A Landau-level droplet of seven spin-polarized fermions at L = 29 with V₁ and V₃ repulsion: bounds from smaller clusters

Seven spin-polarized fermions in the plane are restricted to one Landau level, with orbitals of angular momentum 0, 1, 2, … and total angular momentum L = 29, which leaves 21 states. A pair of relative angular momentum m (odd) has the energy V_m = 1 at m = 1, 0.5 at m = 3 and 0 beyond. Bound the least interaction energy E.

Bounds are rounded outwards (lower ones down, upper ones up), the certificate's constant down, and the first term of each S(x) up. Gaps come from the printed numbers.

The energy is Σ V_m n_m, where n_m ≥ 0 is the mean number of pairs with that m, so conditions on the n_m bound it from below. The m of the 21 pairs sum to 7/2 times the part of L that isn't in the centre of mass, so Σ m n_m ≤ 7·29/2 = 101.5, a mean m ≤ 29/6. The optimum, on the convex hull of V_m, is n₁ = 0.875 and n₅ = 20.125, with V₁ = 1 and V₅ = 0, so E ≥ 0.875·1 + 20.125·0 → 0.87.

The guiding-centre structure factor at wave number √x is a mean square. Averaged over directions, that says S(x) = 3.5 exp(x/2) + Σ n_m L_m(x) ≥ 0, with Laguerre's L_m. With the first term rounded up, that optimum has S(0.7) ≈ 4.97 + 0.875·0.300 + 20.125·(−0.573) ≈ −6.3. Imposing it at 19 points up to x = 5 gives 5.88, at n₁ ≈ 5.88, n₅ ≈ 10.19, n₉ ≈ 4.88 and n₁₇ ≈ 0.0432 (rounded afterwards). The rounded certificate is V_m ≥ 0.8129 − 0.0652 m + 0.807 L_m(0.6) + 0.0179 L_m(5) for m = 1, 3, …, 29, so E ≥ 21·0.8129 − 0.0652·101.5 − 0.807·4.73 − 0.0179·42.64 ≥ 5.87. The unrounded certificate, which isn't printed, proves the stronger 5.88.

Clusters give another bound. Let e_k(M) be the least energy of k particles with angular momentum M. Any k of the seven have the same energy per pair as the whole, and a mean internal M ≤ 29(k − 1)/6, so the lower convex hull of e_k over all M ≤ 29 bounds that energy. Only M near the mean are listed, but the hull also takes in the others, bounded by diagonalization or by the hull for k − 1.
k = 3, mean M ≤ 29/3: for M = 5 to 14, e₃ ≥ 1.875, 1.5, 1.5, 1.1718, 0.5828, 0.5828, 0.5828, 0.1504, 0.1504, 0.1504. The hull rests on M = 9 and 12, so E ≥ (21/3)·[(7/9)·0.5828 + (2/9)·0.1504] ≥ 3.40.
k = 4, mean M ≤ 29/2: for M = 10 to 19, e₄ ≥ 2.7769, 2.7769, 2.4222, 2.0147, 1.6512, 1.6512, 1.3813, 1.3813, 0.9021, 0.9021. The hull rests on M = 14 and 18, so E ≥ (21/6)·[(7/8)·1.6512 + (1/8)·0.9021] ≥ 5.45.
k = 5, mean M ≤ 58/3: for M = 15 to 24, e₅ ≥ 4.2651, 4.2651, 4.1869, 3.6409, 3.2287, 2.9815, 2.9815, 2.7362, 2.3471, 2.3471. The hull rests on M = 19 and 20, so E ≥ (21/10)·[(2/3)·3.2287 + (1/3)·2.9815] ≥ 6.60.
k = 6, mean M ≤ 145/6: for M = 20 to 29, e₆ ≥ 6.7431, 5.9585, 5.9585, 5.7134, 5.4495, 4.9941, 4.7711, 4.4505, 4.4505, 4.1471. The hull rests on M = 21 and 27, so E ≥ (21/15)·[(17/36)·5.9585 + (19/36)·4.4505] ≥ 7.22.

From above, the best single configuration, in the orbitals 1, 2, 3, 4, 5, 6, 8, has n₁, n₃, …, n₁₅ ≈ 5.90, 4.35, 4.07, 3.15, 2.02, 1.10, 0.42, 0 and, from all its unrounded n_m, E ≤ 8.08. Diagonalization gives 5.83, 4.01, 4.55, 3.05, 2.02, 1.10, 0.42, 0.02 and E ≤ 7.84, with one unit of L in the centre of mass.
bound | largest matrix | E ≥ | gap/7.84 | time
pairs | 1 | 0.87 | 89% | –
pairs and S(x) | 1 | 5.88 | 25% | 10 ms
k = 3 | 16 | 3.40 | 57% | 20 ms
k = 4 | 64 | 5.45 | 30% | 20 ms
k = 5 | 164 | 6.60 | 16% | 50 ms
k = 6 | 90 | 7.22 | 7.9% | 20 ms

For L = 26 to 31, the best of these methods, rerun at each L, put E in [8.11, 9.07], [7.81, 8.64], [7.52, 7.84], [7.22, 7.84], [6.93, 7.72], [6.64, 7.26].